Weighted clusters for the spin-1/2 ring-exchange model on a bond-depleted face-centred cubic lattice, J = (0.8, 1), K = 0.3

Spins 1/2 sit on an infinite face-centred cubic lattice with 1/6 of its bonds removed. Its 3D cell has two sites (A, B), and B(−1,0,0) is B shifted by (−1,0,0) cells. Each cell's ten bonds form two symmetry classes:
class 1, J₁ = 0.8: A–B, A–B(−1,0,0), A–B(0,1,0), A–B(0,0,1), A–B(−1,1,0), A–B(−1,0,1), A–B(0,1,1), A–B(−1,1,1) (making a connected net)
class 2, J₂ = 1: A–A(1,0,0), A–A(0,1,0) (making sheets)
H = Σ J Sᵢ·Sⱼ + K Σ R counts each bond once, with K = 0.3 and ħ = 1. Each cell has a term R on the rings A–B(−1,0,1)–A(0,0,1)–B(0,1,1) and A–B(−1,1,1)–A(0,0,1)–B(0,0,1). It is the cyclic permutation of the four spins plus its inverse. Bound the ground-state energy per site, e.

Bounds are rounded outwards (lower ones down, upper ones up). Unless stated otherwise, gaps and percentages come from the printed numbers.

Let c₁, c₂ be the means of ⟨S·S⟩ over each class and r that of ⟨R⟩ over the rings. Then e = 3.2 c₁ + c₂ + 0.3 r. One bond has S·S = −3/4, 1/4 at total spin 0, 1, with levels −0.6, 0.2 in class 1; −0.75, 0.25 in class 2. R lies between −2 and 2. Term by term, e ≥ −5 × 0.6 − 0.75 = −3.7500.

Any state bounds e from above. These repeat a unit along the given cell vectors, perhaps with commuting or disjoint gates on top, so that interval arithmetic can evaluate them on the infinite lattice.
optimized unit | repeated by | e ≤
four unentangled spins | (1,1,0) (1,−1,0) (0,0,1) | −0.5653
one 16-site cluster | (2,0,−1) (1,1,1) (0,2,−1) | −0.6496
one 16-site cluster joined by four 4-site gates | (2,0,−1) (1,1,1) (0,2,−1) | −0.6823

For Anderson's cluster bound, spread one cell's total couplings, 6.4 for c₁, 2 for c₂ and 0.6 for r, over the matching terms in a cluster, to make an operator W. Averaged over its symmetry copies, ⟨W⟩ = 2e in the ground state, so e ≥ λ/2 for its lowest eigenvalue λ. The weights can be tuned, and other terms added with weights that cancel over equivalent places, since neither changes that average. These are five of 38 clusters tried with tuned weights, each the best trade-off of bound and simplicity in its size range, except IV, picked as a weaker contrast:
I, a class-1 bond with seven of its 16 neighbours: A, B, A(0,0,−1), B(0,0,1), A(1,0,0), A(0,−1,0), B(−1,0,0), B(0,1,0), B(−1,1,0)
II, a class-1 bond with nine of its 16 neighbours: A, B, A(0,0,−1), B(0,0,1), A(1,0,0), A(0,−1,0), B(−1,0,0), B(0,1,0), B(−1,1,0), A(1,0,−1), A(0,−1,−1)
III, a class-1 square with eight of its 22 neighbours and one further site: A, B, A(0,0,−1), B(−1,1,0), A(−1,1,0), A(−1,1,−1), B(−2,2,0), B(−1,0,0), B(0,1,0), A(−1,0,0), A(0,1,0), A(−1,0,−1), A(0,1,−1)
IV, B with its eight neighbours and four further sites: B, A, A(1,0,0), A(0,−1,0), A(0,0,−1), A(1,−1,0), A(1,0,−1), A(0,−1,−1), A(1,−1,−1), B(1,0,0), B(−1,0,0), B(0,1,0), B(0,−1,0)
V, a class-1 square with twelve of its 26 neighbours: A, B, A(1,−1,0), B(0,0,1), A(1,0,0), A(0,−1,0), A(0,0,−1), A(1,−1,−1), B(1,0,0), B(−1,0,0), B(0,1,0), B(0,−1,0), A(1,0,−1), A(0,−1,−1), B(1,−1,0), B(−1,1,0)

The table has certified lower bounds on e, with the number of free weights in brackets. The gap is from a row's best bound to the best trial state's energy, relative to 0.7573, that state's depth below the infinite-temperature energy 0.075.
cluster | sites | bonds by class | equal weights | tuned weights | added pair terms | added four-site terms | gap | seconds
I | 9 | 15+2 | −1.3138 | −1.1783 (10) | −1.1702 (13) | −1.1066 (67) | 56% | 0.9
II | 11 | 19+4 | −1.2255 | −1.1261 (13) | −1.1146 (22) | not run | 57% | 0.6
III | 13 | 20+8 | −1.3032 | −1.0764 (9) | −1.0477 (21) | not run | 48% | 2
IV | 13 | 24+8 | −1.1753 | −1.0921 (1) | none free | −1.0752 (4) | 52% | 0.8
V | 16 | 32+8 | −1.1138 | −1.0043 (14) | −0.9783 (30) | not run | 39% | 27
On V, tuned weights close 25% of the gap from −1.1138 and added pair terms 6.0%.

Number the sites of V from 1 to 16. Each row's terms share its weight evenly.
for | terms | equal weight | mean in a ground state of that W | tuned weight
c₁ | 1–2, 2–3 | 0.4 | −0.035 | 0.98
c₁ | 1–4, 3–4 | 0.4 | −0.241 | 0.29
c₁ | 1–10, 1–11, 3–9, 3–12 | 0.8 | −0.191 | 0.7
c₁ | 1–16, 3–15 | 0.4 | −0.428 | 0.11
c₁ | 2–5, 2–6 | 0.4 | −0.223 | 0.99
c₁ | 2–7, 2–8 | 0.4 | 0.024 | 0.93
c₁ | 2–13, 2–14 | 0.4 | −0.296 | 0.92
c₁ | 4–5, 4–6 | 0.4 | −0.111 | 0.17
c₁ | 5–9, 5–11, 6–10, 6–12 | 0.8 | −0.292 | 0.44
c₁ | 7–10, 7–11, 8–9, 8–12 | 0.8 | −0.184 | 0.54
c₁ | 7–16, 8–15 | 0.4 | −0.423 | −0.01
c₁ | 9–13, 10–14, 11–13, 12–14 | 0.8 | −0.178 | 0.34
c₂ | 1–5, 1–6, 3–5, 3–6 | 1 | −0.049 | 1.19
c₂ | 7–13, 7–14, 8–13, 8–14 | 1 | −0.154 | 0.81
r | 7–16–1–2, 8–2–3–15 | 0.2 | −1.119 | 0.28
r | 7–10–1–11, 8–12–3–9 | 0.2 | −0.594 | 0.21
r | 13–11–5–9, 14–10–6–12 | 0.2 | −1.557 | 0.11
Equal weights let c₁ be −0.428 on 1–16 but 0.024 on the equivalent 2–7. Tuning gives these two terms the weights 0.055 and 0.47, and both means become −0.189 in a mixture of the tuned W's lowest states. For total Sᶻ = 0, 1, 2, 3, 4, W's lowest levels are −2.0086, −2.0086, −1.9831, −1.8825, −1.6903, and no other sector goes below the least of them. With these rounded weights, interval Cholesky factorization proves W ≥ −2.0087, so e ≥ −1.0044. The table's −1.0043 comes from a separate certificate, with the weights tuned to seven decimals.

That optimum still tells apart operators that the lattice makes equivalent. Added terms equalize the sets (a), (b) and (c) in turn, each the best of up to four tried, using nine of the 16 further free weights.
set | added terms | mean just before its turn | weight
(a) | S·S on 2–9, 2–10, 2–11, 2–12 | 0.072 | 0.31
(a) | S·S on 9–15, 10–16, 11–16, 12–15 | −0.053 | −0.31
(b) | S·S on 1–9, 1–12, 3–10, 3–11 | −0.048 | −0.014
(b) | S·S on 5–10, 5–12, 6–9, 6–11 | −0.019 | 0.17
(b) | S·S on 5–15, 5–16, 6–15, 6–16 | −0.105 | −0.019
(b) | S·S on 7–9, 7–12, 8–10, 8–11 | −0.065 | −0.132
(b) | S·S on 9–14, 10–13, 11–14, 12–13 | −0.019 | 0.106
(b) | S·S on 13–15, 13–16, 14–15, 14–16 | −0.146 | −0.111
(c) | S·S on 1–3 | 0.121 | −0.11
(c) | S·S on 5–6 | 0.183 | 0.193
(c) | S·S on 7–8 | 0.099 | −0.207
(c) | S·S on 13–14 | 0.182 | 0.124
The 17 earlier weights are now 1.126, 0.308, 0.642, 0.111, 1.07, 1.005, 0.924, 0.239, 0.365, 0.437, −0.041, 0.214, 1.265, 0.735, 0.308, 0.196, 0.096. With this rounding, W ≥ −1.9683, so e ≥ −0.9842, a gain of 0.0202. With unrounded weights, the three steps bring 44.5%, 20.8% and 34.7% of the gain. The table's −0.9783 comes from a separate certificate, with all 30 free weights tuned to seven decimals.

The best lower bound is the table's entry for V with added pair terms, whose certificate isn't printed. So −0.9783 ≤ e ≤ −0.6823, which is 0.1170 to 0.4130 below the unentangled state's −0.5653. Diagonalizing 20 sites with periods (2,−1,0) (1,2,0) (0,0,2) gives an uncertified −0.7799.
uncertified mean | optimum of cluster V | best trial state | difference × coefficient in e
c₁ | −0.1878 | −0.2175 | −0.0950
c₂ | −0.1022 | 0.0445 | 0.1467
r | −0.9173 | −0.1029 | 0.2443
The last column adds up to 0.2960, which is cluster V's gap.

Retuning cluster III, without added terms, at other values of K gives these bounds, beside its uncertified means:
K | e ≥ | c₁ | c₂ | r
−0.3 | −1.1439 | −0.16 | −0.18 | 1.47
−0.1 | −0.8949 | −0.18 | −0.24 | 0.81
0.1 | −0.8823 | −0.18 | −0.24 | −0.62
0.5 | −1.3250 | −0.17 | −0.12 | −1.28
0.7 | −1.5864 | −0.17 | −0.10 | −1.32
1.1 | −2.1339 | −0.14 | −0.11 | −1.43
Used as a trial state at another K, the original ground state has energy e + (r)(K − 0.3), which can't be below that row's bound. Since e ≤ −0.6823, K = 1.1 gives r ≥ (−2.1339 + 0.6823)/0.8 ≥ −1.815 and K = −0.1 gives r ≤ (−0.8949 + 0.6823)/(−0.4) ≤ 0.532.